Entropy of a five-state model with exclusions on the square lattice

Each site of the infinite square lattice is in one of the states a, b, c, d, e. Nearest neighbours may not form the pairs ad, ae, bc, be, cd, dd or ee, in either order. All allowed configurations have weight 1. Bound κ = lim Z^(1/N), where Z sums these weights on a rectangle of N sites with free boundaries. The entropy per site is ln κ.

Bounds are rounded outwards (lower ones down, upper ones up), and the gaps between them come from the printed numbers.

Let λₙ and μₙ be the growth factors of Z per row on an open strip and on a cylinder, with rows of n sites. Building Z column by column instead uses a matrix S that is symmetric, because the weights are mirror symmetric. Rayleigh's principle for S, with half of a strip as trial vector, gives κ^(n−m) ≥ λₙ/λₘ for odd m < n, and tr Sⁿ gives κⁿ ≤ μₙ for even n (Calkin–Wilf).

Each growth factor is the top eigenvalue of a transfer matrix T. Rows equivalent under spatial symmetry or exchanging b with c and d with e form one class. Entry (i, j) sums the weights of all rows of class j that can follow one of class i. Rows that are forbidden, or that nothing can follow, are left out.

Strip of 1, on a, b, d: T = [1 2 0; 1 1 1; 0 1 1] has the characteristic factor x² − 2x − 2, so λ₁ = 1 + √3 ≈ 2.7321.
Strip of 2, on aa, ab, bb, bd, de: T = [1 4 2 0 0; 1 3 1 1 0; 1 2 1 2 0; 0 1 1 1 1; 0 0 0 2 1] has the characteristic factor x⁴ − 7x³ + 5x² + 17x − 8, so λ₂ ≈ 5.6158. Closing it changes nothing, so μ₂ = λ₂.
Strip of 3, on aaa, aab, aba, abb, abd, bab, bac, bbb, bbd, bdb, bde, dbd, ded: T = [1 4 2 4 0 2 2 2 0 0 0 0 0; 1 3 2 3 1 1 1 1 1 0 0 0 0; 1 4 1 2 0 2 2 1 0 1 0 0 0; 1 3 1 2 1 1 1 1 1 1 0 0 0; 0 1 0 1 0 1 1 1 0 1 1 0 0; 1 2 2 2 2 1 0 1 2 0 0 1 0; 1 2 2 2 2 0 1 0 0 0 0 0 0; 1 2 1 2 2 1 0 1 2 1 0 1 0; 0 1 0 1 0 1 0 1 1 1 1 0 0; 0 0 1 2 2 0 0 1 2 0 0 1 1; 0 0 0 0 1 0 0 0 1 0 1 1 1; 0 0 0 0 0 1 0 1 0 1 2 0 1; 0 0 0 0 0 0 0 0 0 1 2 1 1] maps (209, 162, 167, 143, 64, 140, 115, 133, 60, 72, 15, 32, 12) to (2539, 1970, 2025, 1732, 780, 1706, 1396, 1611, 725, 878, 183, 387, 146), so 725/60 ≤ λ₃ ≤ 183/15. Numerically, λ₃ ≈ 12.142.
Cylinder of 3, on aaa, aab, abb, bbb, bbd: T = [1 6 6 2 0; 1 5 4 1 1; 1 4 3 1 2; 1 3 3 1 3; 0 1 2 1 2] maps (49, 38, 33, 31, 15) to (537, 417, 361, 338, 165), so 338/31 ≤ μ₃ ≤ 165/15. Numerically, μ₃ ≈ 10.957.
Cylinder of 4, on aaaa, aaab, aabb, abab, abac, abbb, abdb, bbbb, bbbd, bdbd, bded, dede: T = [1 8 8 4 4 8 0 2 0 0 0 0; 1 7 6 3 3 5 1 1 1 0 0 0; 1 6 5 2 2 4 2 1 2 0 0 0; 1 6 4 3 2 4 2 1 2 1 0 0; 1 6 4 2 3 2 2 0 0 0 0 0; 1 5 4 2 1 4 3 1 3 1 0 0; 0 1 2 1 1 3 2 1 2 1 1 0; 1 4 4 2 0 4 4 1 4 2 0 0; 0 1 2 1 0 3 2 1 3 1 1 0; 0 0 0 1 0 2 2 1 2 1 2 1; 0 0 0 0 0 0 1 0 1 1 3 1; 0 0 0 0 0 0 0 0 0 2 4 1] maps (185, 144, 123, 125, 104, 114, 56, 109, 54, 31, 7, 4) to (4367, 3407, 2907, 2940, 2443, 2677, 1328, 2570, 1278, 731, 166, 94), so 2677/114 ≤ μ₄ ≤ 166/7. Numerically, μ₄ ≈ 23.594.

Each eigenvalue lies between a Rayleigh quotient and the largest ratio (Tv)ᵢ/vᵢ of a positive vector (Collatz–Wielandt), and what follows uses those enclosures unrounded, or the exact values. The table takes the best m, and gives the least gap so far in ln κ over the entropy, Δ ≈ 0.781 per site. The times at n = 3 and 5 include finding μₙ.
n | m | κ ≥ | κ ≤ | gap/Δ | time
2 | 1 | 2.0555 | 2.3698 | 18% | <0.01 s
3 | 1 | 2.1081 | – | 15% | 0.01 s
4 | 3 | 2.1783 | 2.2040 | 1.5% | 0.02 s
5 | 3 | 2.1797 | – | 1.4% | 0.08 s
6 | 5 | 2.1815 | 2.1874 | 0.35% | 0.6 s
7 | 5 | 2.1816 | – | 0.34% | 0.6 s
8 | 7 | 2.1817 | 2.1836 | 0.11% | 19 s

The trial vector may also weight the states a, b, c, d, e along each side of the strip: (5, 4, 4, 2, 2) lifts √(λ₃/λ₁) from 2.1081 to 2.1782, and (2, 2, 2, 1, 1) lifts √(λ₅/λ₃) from 2.1797 to 2.1816.

Altogether 0.78010 ≤ ln κ ≤ 0.78098. With activities exp(∓0.1) for state a, μ₈ gives κ ≤ 2.0762 and κ ≤ 2.3051. By convexity, with κ ≥ 2.1817, its share ρ of the sites obeys 0.495 ≤ ρ ≤ 0.551.